A lower bound worked in full for SiF₂⁻ with Si–F1 at 2.5 Å, (3e, 3o)

The model geometry is C2v, with these bond lengths in Å: each Si–F 1.71. Angle: F1–Si–F2 97°. From there Si–F1 is set to 2.5 Å, the pieces moving rigidly. H is the Coulomb Hamiltonian of 3 electrons in the 3 natural orbitals of a ²A″ CASSCF/def2-SVP solution, with 15 inner orbitals (12 a′, 3 a″) kept full.

Orbitals (Cs labels; main atomic weights):
1 (a′): σ(Si–F1); F1 2p 83%, Si 3p 12%
2 (a″): Si 3pπ
3 (a′): σ*(Si–F1); Si 3p 54%, F1 2p 9%, non-valence 32%

With E_pq = Σ_σ a†_pσ a_qσ, and leaving out the constant energy of the nuclei and inner orbitals, H = Σ h_pq E_pq + ½ Σ (pq|rs)(E_pq E_rs − δ_qr E_ps). The integrals below, rounded to whole millihartrees (mEh), define this finite model, whose lower bounds say nothing about the continuum. Those not related to them by permutation symmetry are zero.
h₁₁ = −1261, h₂₂ = −510, h₃₃ = −437, h₁₃ = −228
(11|11) = 757, (22|22) = 353, (33|33) = 532, (11|22) = 222, (11|33) = 594, (22|33) = 266
(12|12) = 2, (13|13) = 189, (23|23) = 10
(11|13) = 243, (12|23) = −4, (13|22) = −31, (13|33) = 151

Enclose its lowest doublet energy E by a trial state and a certificate short enough to check.

Energy bounds are rounded outwards (lower ones down, upper ones up), and floors on eigenvalues and the certificate's constant are rounded down. Gaps come from the printed energies.

The determinant Φ with occupations |210⟩ has E₀ = 2h₁₁ + h₂₂ + (11|11) + 2(11|22) − (12|12) = −1833. These orthogonal functions have its spin:
E₃₁²Φ/2, with coupling to Φ (13|13) = 189, lies −2h₁₁ + 2h₃₃ − (11|11) + (33|33) − 2(11|22) + 2(22|33) + (12|12) − (23|23) = 1503 above it
On Φ and these, H − E₀ has the lower triangle [0; 189, 1503]. The coefficients 1, −0.12 give E ≤ −1833 − 23.7168/1.0144 ≤ −1856.38. Full CI, which is numerically exact, gives E ≤ −1856.458, so the correlation energy E₀ − E is 23.458 mEh.

On 3 electrons, H is a sum over pairs of K = (h + h′)/2 + v, where h and h′ act on the pair's two electrons and v is their repulsion. A doublet has on average 1.5 singlet and 1.5 triplet pairs. Each costs at least K's lowest eigenvalue for its spin (the D condition). The normalized pair 11 has 2×(−1261)/2 + 757 = −504.0, and 12 has (−1261 − 510)/2 + 222 ± 2. Here are K's blocks, as rounded lower triangles, each with a floor on its eigenvalues that was proved by exact elimination.
Singlet 11, 13, 22, 33: [−504.0; 182.4, −66.0; 2.0, −5.7, −157.0; 189.0, 52.3, 10.0, 95.0] ≥ −607.6
Singlet 12, 23: [−661.5; −149.0, −197.5] ≥ −705.3
Triplet 12, 23: [−665.5; 141.0, −217.5] ≥ −706.2
Triplet 13: −444.0
So E ≥ −1.5×705.3 − 1.5×706.2 ≥ −2117.3, a gap of 1112% of the correlation energy.

Holes give the Q condition. The full shell has the Fock elements F₁₁ = −1261 + 757 + 2×222 − 2 + 2×594 − 189 = 937, F₂₂ = −510 + 353 + 2×222 − 2 + 2×266 − 10 = 807, F₃₃ = −437 + 532 + 2×594 − 189 + 2×266 − 10 = 1616 and F₁₃ = 108, and the energy tr(h + F) = 1152. Its 3 holes have −F for h and the same repulsion, and form 1.5 singlet and 1.5 triplet pairs.
Singlet 11, 13, 22, 33: [−180.0; 267.3, −493.5; 2.0, −5.7, −454.0; 189.0, 137.2, 10.0, −1084.0] ≥ −1134.2
Singlet 12, 23: [−648.0; −89.0, −935.5] ≥ −960.9
Triplet 12, 23: [−652.0; 81.0, −955.5] ≥ −975.8
Triplet 13: −871.5
So E ≥ 1152 − 1.5×1134.2 − 1.5×975.8 = −2013.0, a gap of 667%.

Subtracting squares first does better. Let γ_pq = ⟨E_pq⟩ and Γ_pq,rs = Σ_στ ⟨a†_pσ a†_qτ a_sτ a_rσ⟩ = Γ_qp,sr = Γ_rs,pq in a real state, so that ⟨H⟩ = Σ h_pq γ_pq + ½ Σ (pr|qs) Γ_pq,rs. ‖B‖² is ⟨B†B⟩ summed over any spin components, P†_pq = a†_p↑a†_q↓ + a†_q↑a†_p↓ (one term if p = q), and σ_pq = a†_p σ a_q with Pauli's matrices.
s₁ = ‖P†₁₁ + 0.57P†₁₃ + 0.13P†₃₃‖² = 1.6667 − 1.3249γ₁₁ − 0.3418γ₃₃ − 1.2882γ₁₃ + 0.5Γ₁₁,₁₁ + 0.3249Γ₁₃,₁₃ + 0.3249Γ₁₃,₃₁ + 0.00845Γ₃₃,₃₃ + 1.14Γ₁₁,₁₃ + 0.13Γ₁₁,₃₃ + 0.1482Γ₁₃,₃₃
s₂ = ‖σ₁₃ − 0.12σ₃₁ + 0.01σ₂₂‖² = 0.0432γ₁₁ + 0.0003γ₂₂ + 3γ₃₃ − 2.0288Γ₁₃,₁₃ − 1.0144Γ₁₃,₃₁ − 0.0003Γ₂₂,₂₂ + 0.72Γ₁₁,₃₃ − 0.0352Γ₁₂,₂₃ − 0.0176Γ₁₂,₃₂

In ⟨H⟩ − 446.1s₁ − 147s₂, these coefficients change:
constant: −1.6667×446.1 ≥ −743.52
γ₁₁: −1261 + 1.3249×446.1 − 0.0432×147 ≈ −676.31
γ₂₂: −510 − 0.0003×147 ≈ −510.04
γ₃₃: −437 + 0.3418×446.1 − 3×147 ≈ −725.52
γ₁₃: −456 + 1.2882×446.1 ≈ 118.67
Γ₁₁,₁₁: 378.5 − 0.5×446.1 = 155.45
Γ₁₃,₁₃: 594 − 0.3249×446.1 + 2.0288×147 ≈ 747.3
Γ₁₃,₃₁: 189 − 0.3249×446.1 + 1.0144×147 ≈ 193.18
Γ₂₂,₂₂: 176.5 + 0.0003×147 ≈ 176.54
Γ₃₃,₃₃: 266 − 0.00845×446.1 ≈ 262.23
Γ₁₁,₁₃: 486 − 1.14×446.1 ≈ −22.55
Γ₁₁,₃₃: 189 − 0.13×446.1 − 0.72×147 ≈ 25.17
Γ₁₂,₂₃: −8 + 0.0352×147 ≈ −2.83
Γ₁₂,₃₂: −62 + 0.0176×147 ≈ −59.41
Γ₁₃,₃₃: 302 − 0.1482×446.1 ≈ 235.89
Sharing each, unrounded, among its equal moments gives new integrals, and a new K.
Singlet 11, 13, 22, 33: [−365.41; 26.01, 239.56; 2.00, −5.66, −156.96; 25.17, 208.75, 10.00, −201.06] ≥ −369.26
Singlet 12, 23: [−369.18; −1.45, −341.78] ≥ −369.26
Triplet 12, 23: [−373.18; −1.37, −361.78] ≥ −373.35
Triplet 13: at least −146.81
So E ≥ −743.52 − 1.5×369.26 − 1.5×373.35 ≥ −1857.44, a gap of 4.2%, and with the short trial state −1857.44 ≤ E ≤ −1856.38.

What each square buys, with the weights optimized afresh each time:
square | E ≥ with those up to it | E ≥ with all but it
s₁ | −1873.5 | −2118
s₂ | −1857.5 | −1873.5

A semidefinite program over all squares of aa, a†a† and a†a (DQG) certifies −1856.520 (a gap of 0.26%, in 0.03 s). Adding T1 and T2′, the sums of two squares of cubic operators whose three-electron terms cancel, gives −1856.459 (exact but for rounding).